Densest packings on the fcc lattice that avoid given separations

The infinite fcc lattice consists of the integer points (x, y, z) with x + y + z even, with metric R² = x² + y² + z². Each site has an occupation n = 0 or 1. Pairs fall into symmetry classes, and no two particles may form a pair of an excluded class.

class | R² | example | pairs per site
1 | 2 | (0,0,0) to (1,1,0) | 6
4 | 8 | (0,0,0) to (2,2,0) | 6
8 | 16 | (0,0,0) to (4,0,0) | 3
9 | 18 | (0,0,0) to (4,1,1) | 12

Bound the greatest density θ of this hard-core gas, over all configurations, when the excluded classes are {1, 4}, {1, 4, 8} or {1, 4, 8, 9}.

An inequality that holds in every state of a small cluster can be averaged over all the cluster's symmetry images. That makes it a linear constraint on θ = ⟨n⟩ in any configuration, periodic or not. Below, a, b, c, … are the values on a cluster's sites, in order, and brackets give the classes of their pairs.

Excluding {1, 4}.
On the pair a (0,0,0), b (1,1,0) [excluded], ⟨(1−a)(1−b)⟩ = 1 − 2θ ≥ 0. Hence θ ≤ 1/2.
On the equilateral triangle a (0,0,0), b (1,1,0), c (1,0,1) [all pairs excluded], only one particle fits, so 1 − 3θ ≥ 0. Hence θ ≤ 1/3.
On a (2,0,0), b (1,1,0), c (0,2,0), d (1,0,1), e (0,1,1), f (0,0,2), g (2,2,2), add these lines, whose means follow the arrows:
  g − (a + b + c + d + e + f) → −5θ
  ae + bf + cd − (bg + dg + eg) → 0, in a further class 3, with R² = 6
Over 14 allowed states the least sum is −1, so 1 − 5θ ≥ 0. Hence θ ≤ 1/5.
With particles only where 2x + z ≡ 0 mod 5 (5-site cell, D1ₐ order), θ = 1/5 is attained.

Excluding {1, 4, 8}.
On the regular octahedron a (0,0,−2), b (0,−2,0), c (−2,0,0), d (2,0,0), e (0,2,0), f (0,0,2) [all pairs excluded], only one particle fits, so 1 − 6θ ≥ 0. Hence θ ≤ 1/6.
With particles only where 3x + 5y − z ≡ 0, 10 mod 24 (12-site cell, space group P-1), θ = 1/6 is attained.

Excluding {1, 4, 8, 9}.
On a (1,1,−2), b (0,0,0), c (2,0,0), d (1,1,0), e (0,2,0), f (2,2,0), g (1,−2,1), k (1,0,1), l (−2,1,1), m (0,1,1), o (2,1,1), p (4,1,1), r (1,2,1), s (1,4,1), t (0,0,2), u (2,0,2), v (1,1,2), w (0,2,2), β (2,2,2), γ (1,1,4), add:
  −3(d + k + m + o + r + v) − 4(b + c + e + f + t + u + w + β) → −50θ
  3(bc + be + bt + cf + cu + ef + ew + fβ + tu + tw + uβ + wβ) − 2(dv + kr + mo) − 5(ad + gk + lm + op + rs + vγ) → 0, in a further class 2, with R² = 4
Over 564 allowed states the least sum is −8, so 4 − 25θ ≥ 0. Hence θ ≤ 4/25.
With particles only where 3x − 2y − z ≡ 0 mod 7 (7-site cell, space group R-3), θ = 1/7, which is 3/175 short.

excluded classes | sites in the largest cluster that the bound uses | upper bound | packing's density | gap relative to that density
{1, 4} | 7 | 1/5 | 1/5 | 0
{1, 4, 8} | 6 | 1/6 | 1/6 | 0
{1, 4, 8, 9} | 20 | 4/25 | 1/7 | 12%